7 particles with the Gaussian core exp(−4r²) in a periodic 3D cell

7 identical classical particles lie in a periodic cell of volume 7, which is a cube. They and their images interact by v(r) = exp(−4r²). Enclose e₀, the least value of the energy per particle e.

Bounds, including those on the frustration, are rounded outwards (lower ones down, upper ones up). Gaps come from the printed bounds.

The edges are 1.913, 1.913, 1.913, and the wave exp(2πik·x) with indices (n₁ n₂ n₃) has k² = q/3.659, where q = n₁² + n₂² + n₃². Take Ewald's split v = s + w with s = v and w = 0, as this Gaussian is narrow, and let a hat denote the Fourier transform. Then e = b + ½ Σ s(r) + ½ Σ m ŵ(k). The first sum is over a particle's partners and images, averaged over particles, and the second over k ≠ 0, with m = |Σ exp(2πik·x)|²/49. The constant is b = [ŵ(0) − w(0)]/2 = 0. Both sums are nonnegative, so e₀ ≥ 0.

A Bravais lattice fits if its reciprocal basis has integer indices with determinant ±7. The best found are:
basis | q | first three r (partners) | ½ Σ s | e, at most
(1 −1 −1) (1 0 2) (2 1 0) | 3, 5, 5 | 1.023 (6), 1.252 (6), 1.617 (6) | 0.05156 | 0.05156
(1 0 1) (1 2 0) (1 −1 −2) | 2, 5, 6 | 0.82 (2), 0.906 (2), 1.159 (2) | 0.11205 | 0.1121
(1 0 1) (1 −1 −1) (2 2 −1) | 2, 3, 9 | 0.669 (2), 1.127 (2), 1.191 (2) | 0.1783 | 0.179
(1 0 0) (0 1 2) (0 3 −1) | 1, 5, 10 | 0.611 (2), 0.864 (2), 0.985 (2) | 0.305 | 0.305
The best of 304 numerical descents is lower by 6×10⁻⁵. Its fractional coordinates are about (0 0 0), (0.15 0.29 0.44), (0.24 0.53 0.91), (0.46 0.9 0.25), (0.61 0.19 0.68), (0.71 0.44 0.15), (0.9 0.76 0.54). A particle's nearest partners average 3.43 at 1.01–1.03, 2.57 at 1.05, 0.86 at 1.13, 1.71 at 1.14–1.15, 1.71 at 1.24 and 0.86 at 1.36, and its verified energy gives e₀ ≤ 0.05150.

Following Delsarte and Yudin, move a function g(x) = Σ g_k cos(2πk·x)/7 from the first sum to the second. Both stay nonnegative if g lies below s summed over images and g_k ≥ −ŵ(k), and the bound rises by [g₀ − g(0)]/2. Linear programs find g, and Taylor bounds on boxes prove the inequality. Gaps are relative to the 0.0515 between b and the upper bound. The relaxed (dual) optimum can give an unused wave an impossible m ≤ −0.002, and the first with k² < 5.5 is named.
q up to | waves | lower bound | gap | violated | seconds
1 | 6 | 0.0305 | 41% | m(1 1 0) = −0.14 | 0.2
2 | 18 | 0.0412 | 20% | m(2 2 0) = −0.13 | 0.1
4 | 32 | 0.0412 | 20% | m(2 2 0) = −0.13 | 0.06
8 | 92 | 0.04264 | 17% | m(2 2 1) = −0.19 | 0.2
13 | 202 | 0.04478 | 13% | m(4 1 1) = −0.028 | 0.2
17 | 304 | 0.04479 | 13% | m(4 1 1) = −0.053 | 0.2
So 0.04479 ≤ e₀ ≤ 0.05150.

Some waves of the best certificate, with m averaged over those related by symmetry (uncertified; 0 means zero within the solvers' tolerance):
indices | number | q | k | g_k | m, relaxed | m, trial
(1 0 0) | 6 | 1 | 0.523 | 0.0788 | 0 | 0.0048
(1 1 0) | 12 | 2 | 0.739 | 0.0184 | 0 | 0.0077
(1 1 1) | 8 | 3 | 0.905 | 0 | 0.16 | 0.19
(2 0 0) | 6 | 4 | 1.046 | 0 | 0.17 | 0.030
(2 1 0) | 24 | 5 | 1.169 | 0 | 0.25 | 0.27
(2 1 1) | 24 | 6 | 1.280 | 0 | 0.28 | 0.25
(2 2 0) | 12 | 8 | 1.479 | 0.0022 | 0 | 0.013
(2 2 1) | 24 | 9 | 1.568 | 0.0016 | 0 | 0.023
(3 0 0) | 6 | 9 | 1.568 | 0.00036 | 0 | 0.028
Over all waves, and from unrounded values, the trial's ½ Σ (ŵ + g_k) m is 43% of the gap, with 17% from (1 0 0), and its pairs' s − g is the rest.

The infinite fcc crystal has e = 0.03898. This cell provably frustrates it, by between 0.0058 and 0.013 per particle.